Randomly cut springs in a harmonic square lattice: the zero-point energy

Atoms of mass 1 on an infinite square lattice move in two dimensions. A spring along the unit vector d costs ½K(d·(x_i − x_j))², with K = 4 to first neighbours (2 springs per atom) and K = 1 to second neighbours (2 springs per atom). Independently, with probability 1/2, each spring is removed.
Bound the quantum ground-state energy per atom, e, with ħ = 1.

Bounds and ranges, including those in percent, are rounded outwards (lower ends down, upper ends up). Gaps and other percentages come from the printed bounds.

Let ξ = 1 or 0 be the factor on a spring's stiffness, so that ξ_k = ⟨ξᵏ⟩ = 1/2 for every k ≥ 1. With D the force-constant matrix in mass-weighted coordinates, e = ½ tr √D per atom. This is 2.98346 to 2.98383 if every ξ = 1, and 0 if every ξ = 0. It is jointly concave in the ξ's and, as a trace norm, jointly convex in their square roots. By Jensen's inequality, the uniform crystal with ξ = 1/2 gives e ≤ 2.110, and that with ξ = 1/4 = ⟨√ξ⟩² gives e ≥ 1.491. The latter is also the energy of two pure domains, up to rounding.

At most μ₀ = 2 modes per atom can have ω > 0. The moments μ_k = tr Dᵏ per atom are sums over closed walks on the springs. Staying on one has the weight K(1/m_i + 1/m_j), and stepping to another at the same atom ±K/m times the cosine of their angle. Using one spring j times brings a factor ξ_j:
μ₁ = 20ξ₁ = 10
μ₂ = 136ξ₂ + 132ξ₁² = 101
μ₃ = 1040ξ₃ + 2520ξ₁ξ₂ + 480ξ₁³ = 1210
μ₄ = 8224ξ₄ + 25152ξ₁ξ₃ + 11428ξ₂² + 18952ξ₁²ξ₂ + 832ξ₁⁴ = 15678
μ₅ = 65600ξ₅ + 247200ξ₁ξ₄ + 233800ξ₂ξ₃ + 242600ξ₁²ξ₃ + 198600ξ₁ξ₂² + 80000ξ₁³ξ₂ + 1440ξ₁⁵ = 213245

Now 2e sums ω over the modes, and μ_k sums ω²ᵏ. By Hölder's inequality, e ≤ ½√(μ₀μ₁) ≤ 2.237 and e ≥ ½√(μ₁³/μ₂) ≥ 1.573. Polynomials that are nonnegative for ω ≥ 0 and have no odd power beyond ω, summed over the modes, do better:
(ω − 1.5)²(ω − 3.5)²(ω² + 10ω + 30.25) = ω⁶ − 34.25ω⁴ + 576.4375ω² − 1312.5ω + 833.765625 ≥ 0, so 2625e ≤ 833.765625μ₀ + 576.4375μ₁ − 34.25μ₂ + μ₃, or e ≤ 1.975.
ω(ω − 2)²(ω − 4)²(11ω³ + 132ω² + 556ω + 864) = 11ω⁸ − 456ω⁶ + 6576ω⁴ − 47360ω² + 55296ω ≥ 0, so 110592e ≥ 47360μ₁ − 6576μ₂ + 456μ₃ − 11μ₄, or e ≥ 1.706.

Such polynomials with n double roots need the moments up to μ_2n, and the best roots are Gauss nodes. The moments are exact, from an expansion in the fluctuations of ξ with the listed number of terms.
n | μ_2n/μ_(2n−1) | terms | e ≥ | e ≤ | gap/upper bound | seconds from n − 1 to n
2 | 13.0 | 756 | 1.732 | 1.966 | 12% | 0.005
3 | 14.1 | 10156 | 1.795 | 1.915 | 6.3% | 0.02
4 | 14.7 | 116274 | 1.818 | 1.896 | 4.1% | 0.2
5 | 15.1 | 1364566 | 1.831 | 1.885 | 2.9% | 4
In all, 1.831 ≤ e ≤ 1.885.

The random mixture lies 22.7% to 26.4% above two pure domains. At other probabilities, with n = 4:
probability | μ₁ | μ₂ | e ≥ | e ≤ | excess over domains
0.1 | 18 | 229.32 | 2.7787 | 2.8002 | 3.4% to 4.3%
0.25 | 15 | 176.25 | 2.459 | 2.494 | 9.8% to 11.5%
0.75 | 5 | 42.25 | 0.9948 | 1.0086 | 33.3% to 35.3%
0.9 | 2 | 14.92 | 0.41491 | 0.41632 | 39.0% to 39.6%